A one-dimensional complex A₃B with contact forces

The real line holds three bosons A of mass 1 and charge −1 and one particle B of mass 1 and charge 4. H = Σpᵢ²/2mᵢ + Σgᵢⱼδ(xᵢ − xⱼ) over six pairs (ħ = 1), with the charges' products g(AA) = 1 and g(AB) = −4. Is A₃B stable, and where is the bottom E of its spectrum?

Decimal bounds, including those on the margin of stability, are rounded outwards (lower ones down, upper ones up). Percentages come from the printed bounds.

A pair of reduced mass μ has the cusp exp(−κ|x|), with κ = −μg: κ(AA) = −1 × 1/2 = −1/2 and κ(AB) = 4 × 1/2 = 2. So AB is bound at −½ × 2 × 4 = −4.

Hall–Post: the internal kinetic energy is the sum of the pairs' relative ones with weights (mᵢ + mⱼ)/4, and each weight divides that pair's energy. Dropping the AA repulsion leaves E ≥ −3 × 4/(1/2) = −24.

Barta: E is at least the least Hψ/ψ of any positive ψ. The product ψ of the six cusps cancels every δ, and decays in each gap at the rate a = Σκ of the pairs spanning it. With vᵢ = −∂ᵢ ln ψ/mᵢ, the two orderings up to reflection have
ordering | a | v | Hψ/ψ = −Σ½mv² | probability
AAAB | 1, 3, 6 | −1, −2, −3, 6 | −1/2 − 2 − 9/2 − 18 = −25 | 1/7
AABA | 1, 3, 1 | −1, −2, 2, 1 | −1/2 − 2 − 2 − 1/2 = −5 | 6/7
The least value, in AAAB, proves E ≥ −25. The probabilities go as 1/Πa, and averaging gives E ≤ −55/7 ≤ −7.8571.

The v need not be a gradient. Squaring ∂ᵢ + mᵢvᵢ proves E ≥ −max Σ½mv² whenever the separation speeds of two neighbours, before and after their exchange, add up to at least −2g: −2 for AA and 8 for AB. The optimum rounds to this, with v reversed and negated in mirror images.
ordering | v | Σ½mv²
AAAB | −0.28, −1.28, −2.28, 3.86 | 10.9074
AABA | −1.72, −2.72, 1.28, 3.14 | 10.9274
In AABA, for instance, AA has 2 × (−1) = −2, AB has 4 + 4 = 8 with ABAA and BA has 1.86 + 6.14 = 8 with AAAB. Hence E ≥ −10.9274.

For an upper bound, let the rate in a gap depend freely on the two groups that it separates: a = 1.9 for A–A₂B, 5 for B–A₃ and 3.6 for A₂–AB.
ordering | probability | v | Σ½mv² | contacts Σga
AAAB | 0.2754 | −1.9, −1.7, −1.4, 5 | 16.73 | 1.9 + 3.6 − 20 = −14.5
AABA | 0.7246 | −1.9, −1.7, 1.7, 1.9 | 6.500 | 1.9 − 14.4 − 7.6 = −20.1
The unrounded entries give E ≤ −9.2410, and sums of 3, 8 and 24 such functions, with identical particles told apart and then symmetrized, give −9.5819, −9.6788 and −9.7130 (0.87 s).

Against E ≤ −9.7130, relative gaps are 147% for Hall–Post, 157% for Barta and 12% for the unrounded v, whose bound is −10.9184 (6 ms). Dropping the AA repulsion lowers that to −13.500. Uncertified, the optimum's multipliers (and the trial state) give probability 0.551 (0.672) to AABA and 0.449 (0.328) to AAAB, while ⟨δ⟩ is 0.59 (0.88) for AA and 1.97 (1.84) for AB.

The same bound on the fragments gives thresholds of at least −7.6951 for A + A₂B, −4 for A₂ + AB and 0 for B + A₃. So A₃B is stable, by at least 2.0179, or about 21% of |E|.